Two-electron density-matrix bounds for HCCAl with Al–C1 at 3.3 Å, (10e, 11o)

The model geometry is linear, with these bond lengths in Å: Al–C1 1.97; C1–C2 1.23; C2–H 1.08. From there Al–C1 is set to 3.3 Å, the pieces moving rigidly. H is the Coulomb Hamiltonian of 10 electrons in the 11 natural orbitals of a ¹A₁ CASSCF/cc-pVDZ solution, with 8 inner orbitals (6 a₁, 1 b₁, 1 b₂) kept full. This finite model is defined by its integrals in double precision, and its lower bounds say nothing about the continuum.

Orbitals (C2v labels; main atomic weights):
1 (a₁): σ(C1–C2); C2 2p 31%, C1 2s 30%, C2 2s 20%
2 (b₁), 3 (b₂): π(C1–C2); C2 2p 53%, C1 2p 47%
4 (a₁): σ(Al–C1); Al 3s 38%, C1 2p 29%, C1 2s 22%
5 (a₁): σ*(Al–C1); Al 3s 60%, Al 3p 16%
6 (a₁): σ*(Al–C1); Al 3p 62%, C1 2s 12%, non-valence 12%
7 (b₁), 8 (b₂): π*(C1–C2); C1 2p 52%, C2 2p 46%
9 (b₁), 10 (b₂): Al 3pπ
11 (a₁): σ*(C1–C2); C2 2s 40%, C1 2p 25%, C1 2s 21%

The determinant Φ with occupations |22222000000⟩ lies at −318.0525 hartree. E is H's lowest singlet eigenvalue, in millihartree (mEh) from there, and −E will be called the correlation energy. How closely does each positivity condition bound E, and what does it forbid?

Energy bounds are rounded outwards (lower ones down, upper ones up). The gaps and percentages that follow come from the printed numbers, and are rounded down where marked ≥.

⟨H⟩ is linear in the one- and two-electron density matrices (the moments), so its minimum under conditions that every state obeys is a lower bound, here certified in interval arithmetic. The minimizing moments are called the optimum. With annihilators a, occupations n = a†a and their total N, ⟨B†B⟩ ≥ 0 for any linear combination B of monomials aa (D), a†a† (Q) or a†a (G). For aaa (T1) or a†aa (T2), the three-electron terms cancel in ⟨B†B + BB†⟩ ≥ 0. The moments are spin-invariant, and obey the sum rules ⟨X(N − 10)⟩ = ⟨XS_z⟩ = 0 for X = 1 or a†a. So the 10 electrons form 15 singlet and 30 triplet pairs, and the 12 holes 21 and 45. The 1,111 distinct moments fill blocks of these sizes.
operators | A₁ | A₂ | B₁ | B₂
D, Q, spin 0 | 27 | 9 | 15 | 15
D, Q, spin 1 | 16 | 9 | 15 | 15
G, spin 0 | 43 | 18 | 30 | 30
G, spin 1 | 43 | 18 | 30 | 30
T1, spin 1/2 | 130 | 90 | 110 | 110
T1, spin 3/2 | 40 | 45 | 40 | 40
T2, spin 1/2 | 395 | 270 | 333 | 333
T2, spin 3/2 | 170 | 135 | 150 | 150

H couples Φ by V = 210 mEh to a function with occupations |21122011000⟩ that lies Δ = 1063 above it, so those two alone reach about Δ/2 − √(V² + Δ²/4) = −40. Full CI (15,548 ¹A₁ functions) gives a state Ψ with the leading weights |22222000000⟩ 0.843, |21122011000⟩ 0.016, |22220000200⟩ 0.015, |22220000020⟩ 0.015, |22202200000⟩ 0.014, |20222020000⟩ 0.013 and occupations 1.982, 1.935, 1.935, 1.924, 1.886, 0.084, 0.066, 0.066, 0.052, 0.052, 0.018. Ψ proves E ≤ −170.856 and is numerically exact, so a lower bound's gap to that is its own slack. Among cheaper upper bounds, CISD (148 functions) gives −149, CISDT (908 functions) gives −150.9 and CISDTQ (3,496 functions) gives −169.34.

In the ladder, Pauli caps each spin orbital at one electron. An eigenvalue is the least value of a condition's mean square over B with coefficients of norm 1, and the last column has those below −10⁻⁵ of the next two conditions, at each optimum.
conditions | E ≥ | gap | gap over −E | seconds | eigenvalues
D | −7834 | 7663.144 | 4485% | 0.5 | Q −4.0, G −20
D+Pauli | −4676 | 4505.144 | 2637% | 0.6 | Q −1.0, G −7.9
DQ | −2807 | 2636.144 | 1543% | 0.6 | G −3.9, T1 −0.50
DG | −214.8 | 43.944 | 26% | 0.8 | Q −0.092, T1 −0.089
DQG | −201.3 | 30.444 | 18% | 1.2 | T1 −0.030, T2 −0.064
DQG+T1 | −183.95 | 13.094 | 7.7% | 2.4 | T2 −0.015
DQG+T2 | −172.199 | 1.343 | 0.79% | 21 | –
DQG+T1+T2 | −172.199 | 1.343 | 0.79% | 27 | –

D alone lets orbital 1 [σ(C1–C2)] hold 4.90 electrons, and Pauli closes 41% of the D gap.

The D+Pauli optimum violates Q, for example on orbital 1 [σ(C1–C2)]. For B = a†₁↑a†₁↓, B†B = (1−n₁↑)(1−n₁↓) = 1 − n₁↑ − n₁↓ + n₁↑n₁↓ has the mean 0.002 in Ψ, but −0.986 in that optimum. In all, Q closes 41% of the D+Pauli gap. Imposing this inequality alone gives E ≥ −4393, or 15% of the gain from Q.

The DQ optimum violates G, for example on orbitals 2 [π(C1–C2)], 6 [σ*(Al–C1)] and 7 [π*(C1–C2)]. Take B₁ = a†₆↑a₂↓ and B₂ = a†₆↑a₇↓.
rounded mean of | Ψ | DQ
B₁†B₁ = n₂↓(1−n₆↑) = n₂↓ − n₂↓n₆↑ | 0.929 | −0.090
B₂†B₂ = (1−n₆↑)n₇↓ = n₇↓ − n₆↑n₇↓ | 0.028 | −0.137
B₁†B₂ = (1 − n₆↑)a†₂↓a₇↓ | 0.001 | −0.555
The last column's −0.137 for B₂ is already impossible, and the cross term makes it worse. For B = B₁ + B₂, ⟨B†B⟩ = −0.090 − 0.137 − 2×0.555 = −1.337, against 0.959 in Ψ. In all, G closes 99% of the DQ gap. Imposing this 2×2 block alone gains next to nothing. All of G on these 3 orbitals gains next to nothing.

The DG optimum violates Q, for example on orbitals 2, 3 [π(C1–C2)]. Take B₁ = a†₂↑a†₂↓ and B₂ = a†₃↑a†₃↓.
rounded mean of | Ψ | DG
B₁†B₁ = (1−n₂↑)(1−n₂↓) = 1 − n₂↑ − n₂↓ + n₂↑n₂↓ | 0.017 | −0.004
B₂†B₂ = (1−n₃↑)(1−n₃↓) = 1 − n₃↑ − n₃↓ + n₃↑n₃↓ | 0.017 | −0.004
B₁†B₂ = a₂↓a₂↑a†₃↑a†₃↓ = a†₃↑a†₃↓a₂↓a₂↑ | 0.004 | −0.037
The last column's −0.004 for B₁ is already impossible, and the cross term makes it worse. For B = B₁ + B₂, ⟨B†B⟩ = −0.004 − 0.004 − 2×0.037 = −0.082, against 0.042 in Ψ. In all, Q closes 31% of the DG gap. Imposing this 2×2 block alone gives E ≥ −213.9, or 6.7% of the gain from Q. All of Q on these 2 orbitals gives E ≥ −213.9, or 6.7% of that gain.

The DQG optimum violates T1, for example on orbitals 2 [π(C1–C2)] and 7 [π*(C1–C2)]. For B = a₇↑a₂↓a₂↑ (braces are anticommutators), {B†, B} = n₂↑n₂↓n₇↑ + (1−n₂↑)(1−n₂↓)(1−n₇↑) = 1 − n₂↑ − n₂↓ − n₇↑ + n₂↑n₂↓ + n₂↑n₇↑ + n₂↓n₇↑ has the mean 0.002 in Ψ, but −0.008 in that optimum. In all, T1 closes 57% of the DQG gap. Imposing this inequality alone gives E ≥ −201.1, or 1.2% of the gain from T1. All of T1 on these 2 orbitals gives E ≥ −201.1, or 1.2% of that gain.

The DQG optimum violates T2, for example on orbitals 3 [π(C1–C2)], 8 [π*(C1–C2)] and 10 [Al 3pπ]. For B = a†₁₀↓a₈↑a₃↑, {B†, B} = n₃↑n₈↑(1−n₁₀↓) + (1−n₃↑)(1−n₈↑)n₁₀↓ = n₁₀↓ + n₃↑n₈↑ − n₃↑n₁₀↓ − n₈↑n₁₀↓ has the mean 0.004 in Ψ, but −0.006 in that optimum. In all, T2 closes 96% of the DQG gap. Imposing this inequality alone gains next to nothing. All of T2 on these 3 orbitals gains next to nothing.

The DQG+T1 optimum violates T2, for example on orbitals 2, 3 [π(C1–C2)] and 9, 10 [Al 3pπ]. Take B₁ = a†₁₀↓a₉↑a₃↑, B₂ = a†₉↓a₁₀↑a₃↑ and B₃ = a†₁₀↓a₁₀↑a₂↑.
rounded mean of | Ψ | DQG+T1
{B₁†, B₁} = n₃↑n₉↑(1−n₁₀↓) + (1−n₃↑)(1−n₉↑)n₁₀↓ = n₁₀↓ + n₃↑n₉↑ − n₃↑n₁₀↓ − n₉↑n₁₀↓ | 0.0259 | 0.0385
{B₂†, B₂} = n₃↑(1−n₉↓)n₁₀↑ + (1−n₃↑)n₉↓(1−n₁₀↑) | 0.0257 | 0.0212
{B₃†, B₃} = n₂↑n₁₀↑(1−n₁₀↓) + (1−n₂↑)(1−n₁₀↑)n₁₀↓ | 0.0002 | 0.0060
{B₁†, B₂} = −[n₃↑ + (1−n₃↑)]a†₉↑a†₉↓a₁₀↓a₁₀↑ = −a†₉↑a†₉↓a₁₀↓a₁₀↑ | −0.0256 | −0.0269
{B₁†, B₃} = [(1−n₁₀↓) + n₁₀↓]a†₃↑a†₉↑a₁₀↑a₂↑ = a†₃↑a†₉↑a₁₀↑a₂↑ | −0.0002 | −0.0114
{B₂†, B₃} = −[n₁₀↑ + (1−n₁₀↑)]a†₃↑a†₁₀↓a₉↓a₂↑ = −a†₃↑a†₁₀↓a₉↓a₂↑ | 0.0000 | 0.0019
For B = B₁ + B₂ + B₃, the last column gives ⟨B†B + BB†⟩ = 0.0385 + 0.0212 + 0.0060 − 2×0.0269 − 2×0.0114 + 2×0.0019 = −0.0071, against 0.0002 in Ψ. In all, T2 closes 90% of the DQG+T1 gap. Imposing this 3×3 block alone gains next to nothing. All of T2 on these 4 orbitals gains next to nothing.

The optima's moments, here and above, are uncertified. In this selection, n with no arrow counts both spins, and S is an orbital's spin.
rounded mean of | Ψ | DQG+T1+T2 | DQG+T1 | DQG | DQ
n₁ | 1.982 | 1.982 | 1.979 | 1.978 | 1.011
n₂, n₃ | 1.935 | 1.932 | 1.915 | 1.885 | 0.983
n₄ | 1.924 | 1.922 | 1.914 | 1.897 | 0.995
n₅ | 1.886 | 1.885 | 1.875 | 1.864 | 0.997
n₆ | 0.084 | 0.086 | 0.099 | 0.108 | 1.000
n₇, n₈ | 0.066 | 0.069 | 0.077 | 0.081 | 0.982
n₉, n₁₀ | 0.052 | 0.053 | 0.065 | 0.099 | 1.000
n₁₁ | 0.018 | 0.018 | 0.021 | 0.023 | 0.066
a†₆↑a†₆↓a₄↓a₄↑ | −0.126 | −0.127 | −0.146 | −0.167 | −0.002
a†₉↑a†₉↓a₅↓a₅↑ | −0.125 | −0.125 | −0.129 | −0.133 | −0.004
a†₇↑a†₇↓a₂↓a₂↑ | −0.124 | −0.125 | −0.131 | −0.133 | 0.002
S₄·S₅ | −0.020 | −0.020 | −0.015 | −0.010 | 0.005
S₂·S₇ | −0.014 | −0.014 | −0.013 | −0.011 | −0.003

So −172.199 ≤ E ≤ −170.856. CISD provably holds at least 149/201.3 ≥ 74.0% of the correlation energy by DQG, and 149/172.199 ≥ 86.5% by DQG+T1+T2.